Bounding an observable with 2-RDM conditions: 8 electrons in 7 orbitals of the cation [CH2+]OS with the three bonds at C each 24° out of plane

The cation CH₃OS⁺ (SMILES [CH2+]OS), with the three bonds at C each 24° out of plane. Bond lengths in Å: C–O 1.25; C–H4, C–H5 1.09. We keep 8 electrons in 7 atom-centred combinations of RHF/def2-SVP orbitals, and freeze the other 24. They are 1 = sp(C→H4), 2 = s(H4), 3 = sp(C→H5), 4 = s(H5), 5 = p(C), 6 = p(O), 7 = p(S).

H = Σ h_pq E_pq + ½ Σ (pq|rs)(E_pq E_rs − δ_qr E_ps), where E_pq = a_p†a_q + b_p†b_q, and a and b annihilate up and down electrons. Our bounds are for this finite model, defined by these rounded integrals, with h_pq = h_qp, (pq|rs) = (qp|rs) = (rs|pq) and all others zero. Repulsion integrals under 5 were replaced by their mean field. All energies are in millihartree.
h11 = −3577, h22 = −2791, h33 = −3552, h44 = −2711, h55 = −3368, h66 = −3360, h77 = −2334, h12 = −405, h13 = −63, h14 = −82, h15 = 47, h16 = 20, h17 = −9, h23 = −82, h24 = −21, h25 = 72, h26 = −15, h27 = 12, h34 = −401, h35 = 64, h36 = 16, h37 = −2, h45 = 68, h46 = −9, h47 = −2, h56 = −120, h57 = 9, h67 = −83
(11|11) = 828, (11|22) = 504, (11|33) = 626, (11|44) = 367, (11|55) = 613, (11|66) = 348, (11|77) = 190, (22|22) = 804, (22|33) = 369, (22|44) = 272, (22|55) = 369, (22|66) = 265, (22|77) = 182, (33|33) = 823, (33|44) = 502, (33|55) = 611, (33|66) = 348, (33|77) = 178, (44|44) = 804, (44|55) = 368, (44|66) = 272, (44|77) = 151, (55|55) = 656, (55|66) = 364, (55|77) = 187, (66|66) = 827, (66|77) = 290, (77|77) = 489
(12|12) = 16, (13|13) = 53, (14|14) = 7, (15|15) = 65, (23|23) = 6, (25|25) = 9, (34|34) = 16, (35|35) = 64, (45|45) = 9, (56|56) = 6
(11|12) = 12, (11|13) = 17, (11|14) = 24, (11|16) = 8, (11|24) = −6, (11|34) = −19, (11|35) = −37, (11|36) = 5, (11|45) = 20, (11|56) = −9, (22|12) = 30, (22|13) = 19, (22|14) = 12, (22|15) = −22, (22|16) = 6, (22|23) = −24, (22|24) = −7, (22|25) = −37, (22|35) = −31, (33|12) = −17, (33|13) = 19, (33|15) = −37, (33|16) = 5, (33|23) = 23, (33|24) = −7, (33|25) = 19, (33|34) = 10, (33|36) = 9, (33|56) = −9, (44|13) = 18, (44|14) = −27, (44|15) = −32, (44|23) = 12, (44|24) = −9, (44|34) = 30, (44|35) = −21, (44|36) = 6, (44|45) = −37, (55|12) = −10, (55|13) = −5, (55|14) = 17, (55|15) = 9, (55|23) = 17, (55|24) = −5, (55|25) = 16, (55|34) = −11, (55|35) = 10, (55|45) = 16, (55|56) = −5, (66|12) = −5, (66|13) = −24, (66|14) = 7, (66|15) = −17, (66|23) = 7, (66|35) = −16, (66|56) = −14, (66|67) = −9, (77|13) = −9, (77|35) = −7
(12|25) = −6, (12|35) = −5, (13|14) = −6, (13|15) = −15, (13|23) = −6, (13|25) = −6, (13|35) = −15, (13|45) = −5, (14|15) = 9, (15|34) = −5, (15|35) = 21, (15|45) = 9, (23|35) = 8, (25|35) = 9, (34|45) = −6

We want two-sided bounds on A = s3, the probability that sp(C→H5) is singly occupied, in the lowest singlet. Which conditions matter for it? The variational 2-RDM (two-electron reduced density matrix) lower bound, or bootstrap, is a semidefinite program. Its unknowns are the one- and two-body moments (expectation values), and it minimizes ⟨H⟩ under conditions that the true state meets. The moments that it finds, the minimizer, need not be those of any state. They can be taken real, and averaged over spin rotations. We start with the sum rules ⟨N⟩ = 8, ⟨E_pq N⟩ = 8⟨E_pq⟩ and ⟨S²⟩ = 0, and with ⟨O†O⟩ ≥ 0 for every O that removes two electrons (the P condition), adds two (Q) or moves one (G). To bound A, we minimize ⟨A⟩ or ⟨−A⟩ instead, with the ceiling ⟨H⟩ ≤ −16729.30, which is just above the energy of the trial state. At each step we try further conditions, going on to larger ones, up to a limit, if none gains much. We shortlist them by their results, and from that list keep the cheapest that narrows the range at least three quarters as much as the best. Tables also give the gain in the energy bound.

For orbital 1, say, α1 = a1†a1, β1 = b1†b1, α1′ = 1 − α1, n1 = E11, m1 = 2 − n1, q1 = n1 − 1, S1 is its spin, and s1 projects on single occupation. A configuration lists the number of electrons in each orbital. We compare with a trial state, here the lowest singlet eigenvector, at −16729.309. Its main configurations, with their weights rounded down, are 1111112 16.6%, 1111022 9.8%, 1120112 8.9%, 2011112 8.4%, 1120022 6.5%, 2011022 6.1%. Numbers are computed in floating point unless they are called proved. Proved bounds are rounded outwards. Unproved energies and gains can be off by 1 in their last digit, as we round them so that they add up. Working uses the printed numbers, an expectation value given without working uses the unrounded moments, and a 0 may be a small number rounded.

The trial state has ⟨A⟩ = 0.5646. Adding λA to H, made Hermitian, would change its energy by λ⟨A⟩ − ½χλ² to second order, with χ = 0.332 per hartree. So actual states with a small extra energy g can shift ⟨A⟩ by about √(2χg). P, Q and G bound the energy by −16735.777, which is g = 6.477 below the ceiling, and that suggests a range of ±0.0656. Diagonalizing H + λA for all λ shows that actual singlet states within that g shift it by −0.0661 and +0.0647 at most.

Step 1. The range is 0.5045 to 0.6366, a width of 0.1321. We always look at the end that is further from the trial state's value. Here that is the upper end, the minimizer of ⟨−A⟩. We show a few of the moments, rounded, in units of 10⁻⁵. We mostly pick ones that differ a lot from the trial state's, or that A or a test below depends on.
moment | meaning | trial state | minimizer
q3 | excess electrons in sp(C→H5) | 19587 | 14811
q4 | excess electrons in s(H5) | −19414 | −14804
s3 | sp(C→H5) singly occupied | 56460 | 63655
S1·S2 | spin correlation of sp(C→H4) and s(H4) | −42502 | −43258
S2·S5 | spin correlation of s(H4) and p(C) | −1899 | −2783
S3·S4 | spin correlation of sp(C→H5) and s(H5) | −41973 | −47296
E67 | an electron from p(S) to p(O) | 27920 | 28706
Against the trial state, the minimizer changes the terms of H that move no electrons by −19.84. Among the others, it saves most on moving an electron from p(S) to p(O) (−1.45), then an electron from s(H5) to p(C) (−1.44), then an electron from sp(C→H4) to sp(C→H5) (−1.01).

In the first two steps we search separately for broken equations ⟨[H, E_pq]⟩ = 0, and may reserve a numbered test for one of them, even if other kinds of test promise more. To find the other numbered tests, we scan thousands of simple inequalities at the minimizer, and pick a few that it breaks, favouring short ones with a large estimated gain.

(1) An eigenstate's energy doesn't change to first order when s(H5) is rotated into sp(C→H5), so ⟨[H, E34]⟩ = 0. We write out the commutator's largest terms, with the moments as plain numbers, and add the others last.
⟨[H, E34]⟩ = ⟨177 E43 − 289 E43m3 − 270 E43n4 + 243 E43q5 + 408 q3 − 408 q4 + 259 E43q1 + …⟩ = 177(0.93153) − 289(0.3657) − 270(0.36645) + 243(−0.25976) + 408(0.14811) − 408(−0.14804) + 259(0.16851) + (−102.634) ≈ −41.03, which is impossible.

(2) X = α1 + α2 + α5 − 1 takes integer values, so X(X − 1) ≥ 0.
⟨½X(X − 1)⟩ = ⟨1 − α1 − α2 − α5 + α1α2 + α1α5 + α2α5⟩ = 100000 − 58571 − 41426 − 36314 + 180 + 21329 + 14777 = −25, which is impossible. The trial state gives 30.

Erdahl's T1 condition is ⟨O†O + OO†⟩ ≥ 0 for any sum O of products of three annihilators. The three-body terms cancel.
(3) This tests the amplitude for moving an electron from sp(C→H5) to p(C) with the T1 operators u = a1a2a5, v = a3a4a5 and w = a1a2a3, writing (u,v) for ⟨u†v + vu†⟩.
(u,u) = ⟨α1α2α5 + α1′α2′α5′⟩ = ⟨1 − α1 − α2 − α5 + α1α2 + α1α5 + α2α5⟩ = −24, which is already impossible
(v,v) = ⟨α3α4α5 + α3′α4′α5′⟩ = ⟨1 − α3 − α4 − α5 + α3α4 + α3α5 + α4α5⟩ = 43
(w,w) = ⟨α1α2α3 + α1′α2′α3′⟩ = ⟨1 − α1 − α2 − α3 + α1α2 + α1α3 + α2α3⟩ = 187
(u,v) = ⟨a3†a4†a2a1⟩ = 12
(u,w) = ⟨−a5†a3 + a5†a3α1 + a5†a3α2⟩ = 56
(v,w) = ⟨a4†a5†a2a1⟩ = −81
For O = 6u − 3v − 2w, (O,O) = 36(−24) + 9(43) + 4(187) − 36(12) − 24(56) + 12(−81) = −2477, which is impossible. The trial state gives 2345.

T2 is like T1, but for products of a creator followed by two annihilators. Braces limit O to some orbitals. Three sets in braces give the orbitals for each of O's three factors. Doublet or quartet limits O to that spin. We can ask that a few orbitals have a positive reduced density matrix, with only the electron numbers and spins that the other orbitals can complete. Its higher moments are new unknowns, shared with any other condition on those orbitals. A triangle inequality says that the probabilities of an occupation pattern on three spin orbitals and of its opposite have a nonnegative sum. The Brillouin conditions are ⟨[H, E_pq]⟩ = 0, which holds in any eigenstate.
A condition's cost is its number of Lagrange multipliers: one for an equation or inequality, and r(r + 1)/2 for each spin block with r rows, which makes 3724 for P, Q and G.
To search for good orbitals for a type of condition, we estimate the gains of many choices for the end that we look at, solve with up to three of the most promising, and list the best for that end. Other candidates may just take the orbitals of a numbered test. In all we solve with 14 conditions, and list 10.
condition | cost | energy gain | least ⟨A⟩ | greatest ⟨A⟩ | width
(1) alone | 1 | 0.000 | 0.5091 | 0.6322 | 0.1231
(2) alone | 1 | 0.000 | 0.5045 | 0.6365 | 0.1320
(3) with any coefficients | 6 | 0.025 | 0.5045 | 0.6362 | 0.1317
Brillouin conditions | 21 | 0.000 | 0.5107 | 0.6303 | 0.1196
density matrix of {3,4,5} | 105 | 0.210 | 0.5060 | 0.6342 | 0.1282
density matrix of {1,2,5} | 105 | 0.326 | 0.5072 | 0.6352 | 0.1280
T1 on {1,3}{2,4}{3,5} | 126 | 0.182 | 0.5050 | 0.6347 | 0.1297
T2 on {1,2,5,6}†{3}{3,4,5} | 246 | 0.033 | 0.5045 | 0.6352 | 0.1307
quartet T2 on {3,4,5,6} | 300 | 0.294 | 0.5059 | 0.6333 | 0.1274
all triangle inequalities | 728 | 0.000 | 0.5045 | 0.6365 | 0.1320
The Brillouin conditions close 0% of the energy gap, and 9% of the range. We keep the Brillouin conditions.

Step 2. We look at the upper end, the minimizer of ⟨−A⟩. The unit is now 10⁻⁴.
moment | meaning | trial state | minimizer
s3 | sp(C→H5) singly occupied | 5646 | 6303
S1·S2 | spin correlation of sp(C→H4) and s(H4) | −4250 | −4341
S2·S5 | spin correlation of s(H4) and p(C) | −190 | −273
S3·S4 | spin correlation of sp(C→H5) and s(H5) | −4197 | −4688
E43² | a pair from sp(C→H5) to s(H5) | 3796 | 3173

(4) This tests the amplitude for moving two electrons from sp(C→H5) and s(H5) to s(H4) and p(C) with the T1 operators u = a1a2a5 and v = a1a3a4.
(u,u) = ⟨α1α2α5 + α1′α2′α5′⟩ = ⟨1 − α1 − α2 − α5 + α1α2 + α1α5 + α2α5⟩ = 10000 − 5835 − 4163 − 3616 + 18 + 2116 + 1478 = −2, which is already impossible
(v,v) = ⟨α1α3α4 + α1′α3′α4′⟩ = ⟨1 − α1 − α3 − α4 + α1α3 + α1α4 + α3α4⟩ = 10000 − 5835 − 5909 − 4092 + 3451 + 2383 + 22 = 20
(u,v) = ⟨a2†a5†a4a3⟩ = −9
For O = 4u + v, (O,O) = 16(−2) + 20 + 8(−9) = −84, which is impossible. The trial state gives 58.

We solve with 11 conditions, and list 5.
condition | cost | energy gain | least ⟨A⟩ | greatest ⟨A⟩ | width
(4) alone | 1 | 0.008 | 0.5107 | 0.6301 | 0.1194
T1 on {1,3,4,5} | 220 | 0.378 | 0.5120 | 0.6272 | 0.1152
density matrix of {1,3,4,5} | 902 | 1.799 | 0.5172 | 0.6168 | 0.0996
T2 on {1,2,4,5,7}†{4,5}{3,4,5} | 940 | 0.252 | 0.5108 | 0.6267 | 0.1159
T1 on {2,3,4}{2,3,5}{1,2,3,6} | 1039 | 2.030 | 0.5181 | 0.6165 | 0.0984
We keep the density matrix of {1,3,4,5}.

Step 3. We look at the upper end, the minimizer of ⟨−A⟩.
moment | meaning | trial state | minimizer
s3 | sp(C→H5) singly occupied | 5646 | 6168
s4 | s(H5) singly occupied | 5658 | 6169
S3·S4 | spin correlation of sp(C→H5) and s(H5) | −4197 | −4575
E31 | an electron from sp(C→H4) to sp(C→H5) | −66 | −37
E43² | a pair from sp(C→H5) to s(H5) | 3796 | 3270

T2′ extends T2 by letting each of its two squares add its own single annihilators, on any of the same orbitals, to O. Three-positivity is ⟨O†O⟩ ≥ 0 for every O with terms of degree one and three, with the three-body moments as new unknowns.
We solve with 16 conditions, and list 7.
condition | cost | energy gain | least ⟨A⟩ | greatest ⟨A⟩ | width
T1 on {1,2,3,4,5} | 875 | 0.910 | 0.5214 | 0.6111 | 0.0897
density matrix of {1,2,3,5} | 902 | 1.357 | 0.5257 | 0.6098 | 0.0841
three-positivity on {1,2,5} | 1094 | 0.319 | 0.5196 | 0.6153 | 0.0957
density matrices of {1,2,3,5} and {1,2,5,6} | 1804 | 1.643 | 0.5275 | 0.6079 | 0.0804
T2 on {1,2}†{1,2,3,4}{1,4,5,6} | 1947 | 0.428 | 0.5189 | 0.6142 | 0.0953
T1 on {1,2,3,4,5,6} | 2695 | 2.446 | 0.5310 | 0.6005 | 0.0695
T2′ on {2,3,4,5}†{1,2}{1,3,5,6,7} | 4761 | 1.090 | 0.5227 | 0.6107 | 0.0880
We keep T1 on {1,2,3,4,5,6}.

Step 4. We look at the upper end, the minimizer of ⟨−A⟩.
moment | meaning | trial state | minimizer
s3 | sp(C→H5) singly occupied | 5646 | 6005
s4 | s(H5) singly occupied | 5658 | 6008
S3·S4 | spin correlation of sp(C→H5) and s(H5) | −4197 | −4458
E31 | an electron from sp(C→H4) to sp(C→H5) | −66 | −46
E43² | a pair from sp(C→H5) to s(H5) | 3796 | 3435

The stability condition is ⟨[O†, [H, O]]⟩ ≥ 0 for every combination O of the E_pq, which keeps N and S and so can't lower the energy.
We solve with 15 conditions, and list 10.
condition | cost | energy gain | least ⟨A⟩ | greatest ⟨A⟩ | width
density matrices of {1,2,3}, {1,2,4} and {1,2,5} | 315 | 0.030 | 0.5314 | 0.6003 | 0.0689
T1 on {1,2,5,6,7} | 875 | 0.032 | 0.5312 | 0.6002 | 0.0690
stability condition | 1225 | 0.000 | 0.5310 | 0.6005 | 0.0695
density matrices of {1,2,3,5} and {1,2,5,6} | 1804 | 0.423 | 0.5347 | 0.5972 | 0.0625
T2 on {1,2,5,6,7}†{1,2}{1,2,5,7} | 2155 | 0.041 | 0.5314 | 0.6002 | 0.0688
T2′ on {1,2,3,4,5,6,7}†{2,5}{1,2,5} | 2716 | 0.087 | 0.5317 | 0.5998 | 0.0681
T2 on {1,2,3,4,5,6,7}†{1,2}{1,3,5,6} | 6790 | 0.244 | 0.5329 | 0.5985 | 0.0656
all of T1 | 6958 | 0.934 | 0.5390 | 0.5919 | 0.0529
T2′ on {1,2,3,4,5} | 10455 | 0.579 | 0.5354 | 0.5955 | 0.0601
T2 on {1,2,3,4,5,6,7}†{1,2,3,4,5}{1,2,3,4,5} | 17885 | 0.708 | 0.5367 | 0.5944 | 0.0577
We keep all of T1.

Step 5. We look at the upper end, the minimizer of ⟨−A⟩.
moment | meaning | trial state | minimizer
s3 | sp(C→H5) singly occupied | 5646 | 5919
s4 | s(H5) singly occupied | 5658 | 5925
S3·S4 | spin correlation of sp(C→H5) and s(H5) | −4197 | −4398
E67 | an electron from p(S) to p(O) | 2792 | 2816
E43² | a pair from sp(C→H5) to s(H5) | 3796 | 3521

We solve with 11 conditions, and list 7.
condition | cost | energy gain | least ⟨A⟩ | greatest ⟨A⟩ | width
all triangle inequalities | 728 | 0.000 | 0.5390 | 0.5919 | 0.0529
density matrix of {1,2,3,4} | 902 | 0.121 | 0.5401 | 0.5907 | 0.0506
density matrices of {1,2,3,4} and {1,2,3,5} | 1804 | 0.240 | 0.5414 | 0.5894 | 0.0480
T2′ on {1,2,3,5} | 2928 | 0.001 | 0.5390 | 0.5919 | 0.0529
quartet T2 on {1,2,3,5,6,7}†{1,2,3,5,6}{2,3,4,5,6} | 4095 | 0.121 | 0.5403 | 0.5908 | 0.0505
T2 on {1,2,3,4,5} | 9150 | 0.004 | 0.5391 | 0.5919 | 0.0528
T2′ on {1,2,3,4,5} | 10455 | 0.248 | 0.5414 | 0.5891 | 0.0477
We keep the density matrices of {1,2,3,4} and {1,2,3,5}.

Step 6. We look at the upper end, the minimizer of ⟨−A⟩.
moment | meaning | trial state | minimizer
s3 | sp(C→H5) singly occupied | 5646 | 5894
s4 | s(H5) singly occupied | 5658 | 5901
S3·S4 | spin correlation of sp(C→H5) and s(H5) | −4197 | −4379
E67 | an electron from p(S) to p(O) | 2792 | 2816
E43² | a pair from sp(C→H5) to s(H5) | 3796 | 3546

We solve with 10 conditions, and list 6.
condition | cost | energy gain | least ⟨A⟩ | greatest ⟨A⟩ | width
density matrices of {1,2,6}, {1,2,7}, {1,3,6} and {1,3,7} | 420 | 0.000 | 0.5414 | 0.5894 | 0.0480
density matrix of {1,2,3,6} | 902 | 0.000 | 0.5414 | 0.5894 | 0.0480
three-positivity on {1,2,6} | 1094 | 0.000 | 0.5414 | 0.5894 | 0.0480
stability condition | 1225 | 0.000 | 0.5414 | 0.5894 | 0.0480
T2 on {5,6,7}†{1,2,3,5,6}{1,3,4,5,6} | 6288 | 0.002 | 0.5415 | 0.5894 | 0.0479
quartet T2 | 10878 | 0.241 | 0.5441 | 0.5862 | 0.0421
We keep quartet T2.

For comparison, we add whole conditions to P, Q and G in place of ours.
condition | cost | energy gap | width | width with the Brillouin conditions too
all of T1 | 6958 | 1.341 | 0.0599 | 0.0542
all of T2′ | 74781 | 0.098 | 0.0168 | 0.0152

For the conditions that we kept, the Lagrange multipliers write A and −A as constants plus terms with nonnegative expectation values (sum-of-squares certificates, too long to print). Rounding them and the trial state, checking in exact arithmetic and rounding the result outwards proves 0.5441 ≤ ⟨A⟩ ≤ 0.5863.